5-state Potts model on the two-sublattice honeycomb lattice, with J₁, J₂ and J₂′

The infinite two-sublattice honeycomb lattice consists of the integer points (x, y) with x − y ≡ 1 (type A) or 2 (type B) mod 3, with metric R² = x² + xy + y². Each site has one of 5 colours s, and H = Σ J δ(sᵢ, sⱼ), counting each pair once, with couplings labelled by symmetry class.

class | R² | example | pairs per site
1 | 1 | (1,0) to (0,1), A–B | 3/2
2 | 3 | (1,0) to (0,2), A–A | 3/2
2′ | 3 | (2,0) to (0,1), B–B | 3/2

Bound the ground-state energy per site, E₀, for (J₁, J₂, J₂′) = (−8, 5, 1), (−10, 2, 1), (−6, 6, 5) and (−10, 6, −1).

With spatial averages P = ⟨δ(sᵢ, sⱼ)⟩, the energy per site is E = (3/2)J₁P₁ + (3/2)J₂P₂ + (3/2)J₂′P₂′. An inequality that holds in every state of a small cluster can be averaged over all the cluster's symmetry images. That makes it a linear constraint on these moments in any configuration, periodic or not. Below, a, b, c, … are the values on a cluster's sites, in order, and brackets give the classes of their pairs. Each step adds a constraint that the last optimum violates, and minimizes E again. The steps were picked from a wider search, with the final certificate known.

For (−8, 5, 1), E = −12P₁ + (15/2)P₂ + (3/2)P₂′. Term by term, E ≥ −12 at the moments (P₁, P₂, P₂′) = (1, 0, 0).
On the triangle a (1,0), b (0,1), c (0,2) [ab, bc in class 1; ac in 2], weights 1, −1, 1 give ⟨Σ N²⟩ = 3 − 4P₁ + 2P₂ ≥ 1, or L₁ = 1 − 2P₁ + P₂ ≥ 0. Here N is the total weight of the sites of one colour, and 5 integers with a given sum have the least Σ N² when as equal as possible. It was −1 at the last optimum; now linear programming gives E ≥ −6 at (1/2, 0, 0).
On the centred triangle a (1,0), b (−1,1), c (0,1), d (0,2) [ac, bc, cd in 1; ab, ad, bd in 2], weights 1, 1, −1, 1 give ⟨Σ N²⟩ = 4 − 6P₁ + 6P₂ ≥ 1+1, or L₂ = 1 − 3P₁ + 3P₂ ≥ 0. It was −1/2; now E ≥ −11/2 at (2/3, 1/3, 0).
On (1,0), (2,0), (0,1) [ab, ac in 1; bc in 2′], weights −1, 1, 1 give ⟨Σ N²⟩ = 3 − 4P₁ + 2P₂′ ≥ 1, or L₃ = 1 − 2P₁ + P₂′ ≥ 0. It was −1/3; now E ≥ −5 at (2/3, 1/3, 1/3).
The certificate is E + 5 = (3/2)L₁ + 2L₂ + (3/2)L₃, in which no term is negative. From above, a search of periodic cells suggests colour 1 where x − y ≡ 1, 2 mod 6; otherwise colour 2 (4-site cell). Per cell 4 of 6, 2 of 6 and 2 of 6 pairs are alike, which matches the optimum, so E₀ = −5.
Relative to the ordering energy (a uniformly random configuration’s energy minus this one’s), −3/5 + 5 = 22/5, the gap went 159%, 23%, 11%, 0, and dropping one constraint reopens it to 11% (L₁), 23% (L₂) or 11% (L₃). For general couplings the multipliers are (−3J₁ − 3J₂ − 6J₂′)/2 on L₁, (J₁ + 2J₂ + 2J₂′)/2 on L₂ and 3J₂′/2 on L₃. Varying J₂′ alone, the proof holds for 0 ≤ J₂′ ≤ 3/2. Below 0 the structure is beaten by colour 1 at (1,0); otherwise colour 2, with periods (3,0), (0,3) (6-site √3×√3 cell), with moments (2/3, 1/3, 1).

For (−10, 2, 1), E = −15P₁ + 3P₂ + (3/2)P₂′. With L₁ to L₃, E ≥ −21/2 at (1, 1, 1).
The certificate is E + 21/2 = 3L₁ + (3/2)L₃ + 6(1 − P₁). Take colour 1 everywhere. Per cell 3 of 3, 3 of 3 and 3 of 3 pairs are alike, which matches the optimum, so E₀ = −21/2.
Relative to the ordering energy, −21/10 + 21/2 = 42/5, dropping one constraint reopens the gap to 12% (L₁) or 18% (L₃). As P₂′ = 1 + L₃ − 2(1 − P₁), and P₂′ ≤ 1 always, any configuration within ε of E₀ has 1 − (1/3)ε ≤ P₂′ ≤ 1.

For (−6, 6, 5), E = −9P₁ + 9P₂ + (15/2)P₂′. With L₁ to L₃, E ≥ −3 at (1/2, 1/6, 0).
The certificate is E + 3 = 3L₂ + (15/2)P₂′. Take colour 1 at (1,0), (1,2); colour 2 at (2,0), (0,2); otherwise colour 3, with periods (3,0), (0,3) (6-site √3×√3 cell). Per cell 3 of 9, 0 of 9 and 0 of 9 pairs are alike, and the moments are (1/3, 0, 0), so E₀ = −3.
Relative to the ordering energy, 3/2 + 3 = 9/2, dropping one constraint reopens the gap to 33% (L₂). The simpler choice of colour 1 where x − y ≡ 1, 2 mod 6; otherwise colour 2 (4-site cell) has moments (2/3, 1/3, 1/3), so the certificate's nonzero term is P₂′ = 1/3, and it lies (15/2)·(1/3) = 5/2 above the lower bound.

For (−10, 6, −1), E = −15P₁ + 9P₂ − (3/2)P₂′. With L₁ to L₃, E ≥ −17/2 at (2/3, 1/3, 1).
The certificate is E + 17/2 = 6L₁ + L₂ + (3/2)(1 − P₂′). Take colour 1 at (1,0); otherwise colour 2, with periods (3,0), (0,3) (6-site √3×√3 cell). Per cell 6 of 9, 3 of 9 and 9 of 9 pairs are alike, which matches the optimum, so E₀ = −17/2.
Relative to the ordering energy, −3/2 + 17/2 = 7, dropping one constraint reopens the gap to 29% (L₁) or 7.1% (L₂). In this structure (1,0) and its periodic copies can each change at no cost, and no two share a term, so the residual entropy is at least (1/6) ln 4 per site.

The searches whose results were kept took 0.1 s.